Lowest level of a polyomino of 15 squares with hard, free and attractive walls

· A B · ·
· C D E ·
F G H I J
K L M N ·
· · O · ·

In the union of these 15 unit squares, a particle has the energy ∫|∇ψ|² + ∮αψ², so that ∂ψ/∂n + αψ = 0 on the boundary. Here α = −1 along the right of J and the bottom of J; α = 0 (free, or Neumann) along the top of F, the top of AB and the right of E; and α = ∞ (hard, ψ = 0) on every other wall. Bound the lowest eigenvalue λ, in the continuum, and decide its sign. Which shared edges matter most to the lower bound?

Bounds are rounded outwards (lower ones down, upper ones up). Gaps and losses come from the printed numbers.

Along a straight run of squares, the energy per unit probability is at least the lowest level of an interval with the same length and end coefficients.

direction | runs | length | α at the ends | level ≥
along x | AB | 2 | ∞, ∞ | 2.467
along x | CDE | 3 | 0, ∞ | 0.274
along x | FGHIJ | 5 | −1, ∞ | −1.000
along x | KLMN | 4 | ∞, ∞ | 0.616
along x | O | 1 | ∞, ∞ | 9.869
along y | ACGL | 4 | 0, ∞ | 0.154
along y | BDHMO | 5 | 0, ∞ | 0.098
along y | EIN | 3 | ∞, ∞ | 1.096
along y | FK | 2 | 0, ∞ | 0.616
along y | J | 1 | −1, ∞ | 0

No square's two runs are cheaper than J's, so slicing gives λ ≥ −1.

From above, try a piecewise bilinear ψ with these corner values:

· 0 0 0 · ·
· 0 0 0 0 ·
0 0 0 0 0 0
0 0 0 0 0 6
0 0 0 0 0 ·
· · 0 0 · ·

Summed over A to O, ∫|∇ψ|² = (0 + 0 + 0 + 0 + 0 + 0 + 0 + 0 + 0 + 144 + 0 + 0 + 0 + 0 + 0)/6 = 24 and ∫ψ² = (0 + 0 + 0 + 0 + 0 + 0 + 0 + 0 + 0 + 144 + 0 + 0 + 0 + 0 + 0)/36 = 4. The integral of ψ² is 24 where α = −1. So λ ≤ 0.

Hersch's method gives each shared edge its own number p, and adds p∫ψ² over that edge to the energy on one side and −p∫ψ² on the other, which changes nothing in total. Each square then separates into intervals with these Robin coefficients at their ends (α at walls), and λ is at least the lowest square's level. The table gives each interval's two coefficients and its ground state, with rounded constants and coordinates measured within the square, and adds up the exact levels, each rounded down.

square | x ends: ground state | y ends: ground state | level ≥
A | (∞, −1): x | (−0.5, 0): cosh(0.772(1−y)) | −0.596
B | (1, ∞): sin(2.03(1−x)) | (−2.1, 0): cosh(2.16(1−y)) | 4.115 − 4.653 = −0.538
C | (∞, −1.1): sinh(0.553x) | (−0.6, 0.5): cosh(0.643(1−y) + 1.0) | −0.307 − 0.414 = −0.721
D | (1.1, −1.3): cosh(1.32x + 1.2) | (−0.1, 2.1): sin(1.02(1−y) + 0.45) | −1.735 + 1.041 = −0.694
E | (1.3, 0): cos(0.943(1−x)) | (−1.5, ∞): sinh(1.29(1−y)) | 0.889 − 1.659 = −0.770
F | (∞, −1.3): sinh(0.978x) | (0.6, 0): cos(0.705(1−y)) | −0.956 + 0.497 = −0.459
G | (1.3, −1.3): exp(1.3x) | (0.4, 0.6): cos(0.956y − 0.40) | −1.690 + 0.914 = −0.776
H | (1.3, −1): sinh(0.956x + 0.94) | (0.1, 0.1): cos(0.444y − 0.22) | −0.914 + 0.196 = −0.718
I | (1, −1.8): cosh(1.83x + 0.61) | (2.3, 1.5): cos(1.67y − 0.94) | −3.340 + 2.798 = −0.542
J | (1.8, −1): sinh(0.893x + 0.54) | (−1, ∞): (1−y) | −0.798
K | (∞, −1.5): sinh(1.29x) | (∞, −0.6): sin(1.05y) | −1.659 + 1.108 = −0.551
L | (1.5, −1.5): exp(1.5x) | (∞, −0.4): sin(1.26y) | −2.250 + 1.598 = −0.652
M | (1.5, −1.4): sinh(1.39x + 1.7) | (3.2, −0.1): sin(1.14y + 0.34) | −1.943 + 1.301 = −0.642
N | (1.4, ∞): sin(2.15(1−x)) | (∞, −2.3): sinh(2.25y) | 4.615 − 5.060 = −0.445
O | (∞, ∞): sin(πx) | (∞, −3.2): sinh(3.19y) | 9.869 − 10.171 = −0.302

Hence λ ≥ −0.798, set by J. Subdividing tightens this. Each row below uses the optimal p on its grid for the lower bound, and Rayleigh–Ritz with piecewise biquadratic functions for the upper one. The best trial state's kinetic energy is 4.98. Graded parts grow as 1:3:5:… from both ends.

parts per side | numbers p | functions | lower | upper | gap/kinetic energy | time
1 | 20 | 49 | −0.783 | −0.302 | 9.7% | 8 ms
2 equal | 100 | 221 | −0.690 | −0.382 | 6.2% | 20 ms
4 graded | 440 | 925 | −0.594 | −0.452 | 2.9% | 60 ms
8 graded | 1840 | 3773 | −0.542 | −0.479 | 1.3% | 0.2 s
16 graded | 7520 | 15229 | −0.517 | −0.490 | 0.54% | 1.0 s

The attraction pulls λ below zero, which row 1 above is the first to prove.

The undivided squares give −0.7822 with optimal p. Here one edge at a time is held at p = 0, a plain Neumann cut, and the others are re-optimized.

edge | size of its best p | λ ≥ | loss
I–J | 1.88 | −1.4393 | 0.6571
I–N | 2.38 | −0.8922 | 0.1100
E–I | 1.50 | −0.8714 | 0.0892
M–N | 1.44 | −0.7912 | 0.0090
D–E | 1.30 | −0.7899 | 0.0077
H–I | 1.07 | −0.7898 | 0.0076
M–O | 3.27 | −0.7851 | 0.0029
B–D | 2.18 | −0.7844 | 0.0022
G–H | 1.33 | −0.7835 | 0.0013
L–M | 1.48 | −0.7828 | 0.0006
C–D | 1.13 | −0.7827 | 0.0005
A–B | 1.06 | −0.7824 | 0.0002
F–G | 1.39 | −0.7823 | 0.0001
D–H | 0.17 | −0.7823 | 0.0001

No other edge costs more than the last row. The largest p, 3.27 at M–O, isn't the most needed: its two squares hold <0.1% of the best trial state, and those of I–J hold 99.5%.